Zero-point energy of ¹⁹⁷Au²⁸Si from local energies

The ²Π state of ¹⁹⁷Au²⁸Si, not rotating and with electron spin ignored, is modelled in cm⁻¹ on the whole line by

H = −1.548 d²/dx² + V, V = 23000y² + 100y³ + 1500y⁴, y = 1 − e⁻ˣ < 1.

Here x = 1.5(r − 2.252) for a bond length r in Å, and the reduced mass 24.497 u gives the kinetic coefficient K = 1.548. V was fitted to CCSD(T)/def2-TZVPP energies from 2.05 to 2.61 Å (rms error 1 cm⁻¹ about its unrounded minimum) and made to keep a single well outside that range; the rounded numbers define H.

Enclose the lowest eigenvalue E₀, and test the spectroscopic formulas for ¹⁹⁷Au²⁸Si against it. All claims are about this model, not about experiment.

Bounds, including any figure marked "at least", are rounded outwards (lower ones down, upper ones up). Slacks and percentages come from the printed numbers.

Expanding, V = 23000(x² − 0.9957x³ + 0.642x⁴ + …). Perturbation theory then gives levels Y₀₀ + ωₑ(v + ½) − ωₑxₑ(v + ½)², with ωₑ = 2√(1.548·23000) = 377.380445, ωₑxₑ = 1.386524 and Dunham's constant Y₀₀ = 0.037011.

A Morse curve D(y − η)² has levels (2v + 1)√(KD)(1 − η) − K(v + ½)². With D = 23010 and η = −9×10⁻⁶, V minus that curve is about −1.864×10⁻⁶ − 0.4142y − 10y² + 100y³ + 1500y⁴, which is at least −0.024 (lowest at y = 0.048). So

E₀ ≥ √(1.548·23010)·1.000009 − 1.548/4 − 0.024 ≥ 188.321.

For A = d/dx + W(y), H = K A†A + U with U = V − KW² + K(1 − y)dW/dy, so E₀ ≥ min U. A linear W repeats the Morse comparison. A term wy² in W would cancel the 100y³ at w ≈ 0.265, and keeps U bounded below for |w| < √(1500/1.548) = 31.1. Take

W = −0.49783 + 121.92y + 0.26y²,
U ≈ 188.3485 − 0.01414y − 10.63y² + 1.859y³ + 1500y⁴.

U has minima 188.3301 at y = −0.060 and 188.3292 at y = 0.059, so E₀ ≥ 188.329. That removes 13% of the Morse bound's slack. It is still 0.051 under the best upper bound below, 188.3803292. In an uncertified grid solution the discarded K⟨A†A⟩ accounts for 4.1×10⁻⁵ cm⁻¹, and the rest is the mean of U above the bound.

From above, take φ = exp(−121.5x − 122e⁻ˣ). Integrating by parts, 244⟨yⁿ⁺¹⟩ = (1 − n)⟨yⁿ⟩ + n⟨yⁿ⁻¹⟩, so ⟨y⟩ = 0.004098, ⟨y²⟩ = 0.00409836066, ⟨y³⟩ = 1.6797×10⁻⁵ and ⟨y⁴⟩ = 5.02520×10⁻⁵. The kinetic energy is 1.548·121.5/2, and

E₀ ≤ ⟨H⟩ ≈ 94.0410000 + 94.2622951 + 0.0016797 + 0.0753780, at most 188.380353.

The local energy Hφ/φ ≈ 188.469 − 40.43y² + 100y³ + 1500y⁴ has variance σ² = 0.021409. Also V ≥ 23000y² − 1, which puts E₁ above 561.5. Temple's inequality, E₀ ≥ ⟨H⟩ − σ²/(E₁ − ⟨H⟩), then lowers ⟨H⟩ by 0.021409/(561.5 − 188.380353) ≈ 0.0000574, to E₀ ≥ 188.380295.

Now multiply φ by a polynomial F(y). Any positive ψ gives Barta's bound E₀ ≥ min Hψ/ψ, which is the factorization with W = −ψ′/ψ; a linear program chooses F for it. Temple's bound uses the F of lowest energy (Ritz's). Each slack is the distance below 188.3803292, relative to the anharmonic shift |E₀ − ωₑ/2| = 0.310.

degree ≤ | Barta | slack | Temple | slack | Ritz (upper) | time
0 | 187.97 | 132% | 188.380295 | 0.011% | 188.380353 | 200 ms
2 | 188.326 | 18% | 188.380297 | 0.010% | 188.380341 | 500 ms
4 | 188.327 | 17% | 188.3803284 | 0.00026% | 188.3803294 | 500 ms
6 | 188.3789 | 0.46% | 188.3803291 | 3.2×10⁻⁵% | 188.3803292 | 700 ms
8 | 188.380288 | 0.013% | 188.3803291 | 3.2×10⁻⁵% | 188.3803292 | 1.3 s

Barta's certificate for degree ≤ 6 is F = 1 − 0.0018944y + 0.02908y² − 0.0588y³ − 1.043y⁴ − 0.724y⁵ + 0.8y⁶. Its local energy dips to 188.37893 at y = −0.127, 188.37891 at y = −0.011 and 188.37892 at y = 0.098, while φ has an rms width of 0.064 in y. Sturm's theorem shows that neither F nor (H − 188.3789)(Fφ)/φ has a root with y ≤ 1.

No Barta bound in the table passes Temple's for φ alone. For ¹⁹⁷Au²⁸Si the best enclosure is 188.3803291 ≤ E₀ ≤ 188.3803292 cm⁻¹. Hence ωₑ/2 = 188.690 is too high by at least 0.30, ωₑ/2 − ωₑxₑ/4 = 188.3436 is too low by at least 0.036 and ωₑ/2 − ωₑxₑ/4 + Y₀₀ = 188.380603 is too high by at least 0.00027.

Gaps and ratios use the printed bounds unless stated. Intermediate decimals and uncertified values are each rounded from full precision, but the tested formulas use the printed constants. The final lower bound is the table's at degree 6, and the worked certificates are lower rungs.